A donor with mass ratio 2, m = 1: a moment bootstrap for the energy, and which identities to add

An electron moves at distance r from a charge 1 fixed at the origin, and at distance ρ from the z axis. Its mass is 2 along z and 1 across, so throughout, the z terms of ∇² and of products of gradients are divided by 2. E is the lowest level with angular momentum 1 about the z axis. In the crystal's effective atomic units
  H = −∇²/2 + V, with V = −1/r.
A large variational calculation gives E ≈ −0.141701 (computed), and the continuum for this symmetry starts at 0. The task is to prove a lower bound without a basis set.

The configurations are 0 ≤ ρ ≤ r. The lowest state is unique and has no nodes beyond those that its symmetry forces, so it is χ times a function of r and ρ, where χ = x + iy. As ∇²χ = 0, ∇²(χf) = χΔf, where Δf = ∇²f + 2∇χ·∇f/χ. Then
  |∇r|² = 1/2 + ρ²/(2r²), |∇ρ|² = 1, ∇r·∇ρ = ρ/r, Δr = 4/r − ρ²/(2r³), Δρ = 3/ρ.

Let ψ be the lowest state, ⟨X⟩ the mean of X with weight |ψ|², and g = ∇ ln(ψ/χ). For any function f, ⟨f(H − E)⟩ = 0, which after integrating by parts reads
  ⟨f|g|²/2 + f(V − E) − Δf/4⟩ = 0.
For any vector field Y, integrating by parts gives
  ⟨Y·g + div Y/2⟩ = 0,
where div includes the weight |χ|², so that div(h∇v) = ∇h·∇v + hΔv. Here Y and ∇f must stay bounded near the charges, have no jumps, and grow at most like a power, so that no boundary term is left. The bootstrap keeps a few of these identities, forgets that they come from a wave function, and allows any probability distribution of the configuration and of g that satisfies them. The bound is the lowest energy of any allowed distribution. An identity that this distribution already satisfies can't improve it alone. One that it violates may not either, if other distributions tie with it. To prove a bound, add the identities with multipliers, so that f and Y become sums, and κ multiplies the virial theorem, ⟨|g|²/2 − V′/2⟩ = 0, where V′ is the derivative of V with respect to a dilation, which multiplies each term by its degree in length. Completing the square in g gives
  ⟨f(V − E) − κV′/2 − Δf/4 + div Y/2 − |Y|²/(2(f + κ))⟩ ≤ 0, provided that f ≥ 0 and f + κ ≥ 0.
So if the function in these brackets is nowhere negative with E₀ in place of E, then (E − E₀)⟨f⟩ ≥ 0, and E ≥ E₀. “Proved” means that this was verified rigorously for all configurations by Bernstein subdivision. Proved bounds are rounded down, and the gaps and their percentages come from the bounds and E as printed. Limits are for ε → 0⁺, and a vanishing probability can still add to a mean that is large there. The distributions are rounded, so they meet even the kept identities only to within about 3% of their terms.

Each round scans a list of 17 simple identities for single additions, taking each f with its matching Y. It also looks for groups, by adding all the identities up to some degree and, if they gain, dropping the least useful in turn. It sets aside additions that gain too little, are numerically doubtful, or would bring more than 6 new identities or 17 in all. Of the rest it keeps the one with the largest estimate of ln(old gap/new gap)/(n + 1), even if another has a better bound. Here n is the number of identities added, and the gap is to the computed E. Any other additions shown are picked afterwards, and only if their bounds are worse and don't nearly tie. The tests on the distributions also come afterwards, and play no part in the choice.

Start with (1) and (2):
  (1) f = 1: ⟨|g|²⟩/2 − ⟨1/r⟩ − E = 0.
  (2) Y = ∇r: ⟨∇r·g⟩ + 2⟨1/r⟩ − ⟨ρ²/r³⟩/4 = 0.
With f = 1 and Y = 0.572∇r, E ≥ −0.164 is proved, which leaves a gap of 0.022 to the computed E.
The allowed distribution with the lowest energy is about this one (computed), which no wave function has:
  probability 0.65 at r = 2, ρ = 2 (perpendicular to the axis), with g = −0.572∇r
  probability 0.35 at r = 1/ε, ρ = 1/ε (far away, perpendicular to the axis), with g = −0.572∇r

Round 1. Some of the candidate identities, tested on this distribution with E = −0.164:
  (3) Y = ρ∇ρ: ⟨ρ∇ρ·g⟩ + 2 = 0.
    Here the left side tends to −∞.
  (4) f = r: ⟨r|g|²⟩/2 − ⟨1/r⟩ + ⟨ρ²/r³⟩/8 − 1 − E⟨r⟩ = 0.
    Here the left side tends to +∞.
  (5) Y = r∇r: ⟨r∇r·g⟩ + 9/4 = 0.
    Here the left side tends to −∞.
  (6) The virial theorem, from ⟨[H, G]⟩ = 0 for the generator G of dilations: ⟨|g|²⟩/2 − ⟨1/r⟩/2 = 0.
    Here the left side is 0.164 − 0.163 ≈ 0.001.
Adding identities to those kept so far would give (computed):
  (3), (4) and (5): E ≥ −0.1576
  (6): no gain (meaning under about 1% of what is left to gain)
Keep (3), (4) and (5). Leaving one of them out would give, for example (computed):
  (3) and (4) alone: no gain
  (4) and (5) alone: no gain
With f = 1 + 0.504r and Y = (0.85 + 0.4r)∇r − 0.12ρ∇ρ, E ≥ −0.1581 is proved, which leaves a gap of 0.016.
The allowed distribution with the lowest energy is about this one (computed), which no wave function has:
  probability 1 at r = 2.58, ρ = 2.58 (perpendicular to the axis), with g = −0.818∇r + 0.13∇ρ
  probability 0.63ε at r = 1/ε, ρ = 0 (far away, along the axis), with g = −0.794∇r
  probability 0.45ε at r = 1/ε, ρ = 1/ε (far away, perpendicular to the axis), with g = −0.794∇r + 0.238∇ρ

Round 2. Some of the candidate identities, tested on this distribution with E = −0.1581:
  (7) f = r²: ⟨r²|g|²⟩/2 − 9/4 − ⟨r⟩ − E⟨r²⟩ = 0.
    Here the left side tends to +∞.
  (8) Y = r²∇r: ⟨r²∇r·g⟩ + 5⟨r⟩/2 + ⟨ρ²/r⟩/4 = 0.
    Here the left side tends to −∞.
  (9) f = ρ²: ⟨ρ²|g|²⟩/2 − 2 − ⟨ρ²/r⟩ − E⟨ρ²⟩ = 0.
    Here the left side tends to +∞.
  (10) Y = ρ²∇r: ⟨ρ²∇r·g⟩ + 3⟨ρ²/r⟩ − ⟨ρ⁴/r³⟩/4 = 0.
    Here the left side tends to −∞.
  (11) f = rρ²: ⟨rρ²|g|²⟩/2 − 2⟨r⟩ − 2⟨ρ²/r⟩ + ⟨ρ⁴/r³⟩/8 − ⟨ρ²⟩ − E⟨rρ²⟩ = 0.
    Here the left side tends to +∞.
  (12) Y = rρ²∇r: ⟨rρ²∇r·g⟩ + 13⟨ρ²⟩/4 = 0.
    Here the left side tends to −∞.
Adding identities to those kept so far would give (computed):
  (7) and (8): E ≥ −0.1507
  (9) and (10): no gain
  (11) and (12): no gain
Keep (7) and (8). Leaving one of them out would give, for example (computed):
  (7) alone: E ≥ −0.1540
With f = 1 − 0.05r + 0.0365r² and Y = (0.547 + 0.09r + 0.02r²)∇r − 0.0867ρ∇ρ, E ≥ −0.1508 is proved, which leaves a gap of 0.0091.
The allowed distribution with the lowest energy is about this one (computed), which no wave function has:
  probability 0.782 at r = 3.9, ρ = 3.9 (perpendicular to the axis), with g = −0.884∇r + 0.25∇ρ
  probability 0.13 at r = 1, ρ = 1 (perpendicular to the axis), with g = −0.666∇r + 0.088∇ρ
  probability 0.088 at r = 6.4, ρ = 0 (along the axis), with g = −0.893∇r
  probability 1.7ε² at r = 1/ε, ρ = 1/ε (far away, perpendicular to the axis), with g = −0.548∇r

Round 3. Some of the candidate identities, tested on this distribution with E = −0.1508:
  (13) Y = rρ∇ρ: ⟨rρ∇ρ·g⟩ + 2⟨r⟩ + ⟨ρ²/r⟩/2 = 0.
    Here the left side is −8.55 + 7.49 + 1.59 ≈ 0.53.
Adding identities to those kept so far would give (computed):
  (13): E ≥ −0.1472
Keep (13). With f = 1 + 0.0044r + 0.0111r² and Y = (0.574 + 0.14r − 0.008r²)∇r + (0.014rρ − 0.134ρ)∇ρ, E ≥ −0.1474 is proved, which leaves a gap of 0.0057.
One more round was tried, but did not end in a better proved bound.

With 8 identities, the gap is 26% of the first one, and 4.0% of the binding energy.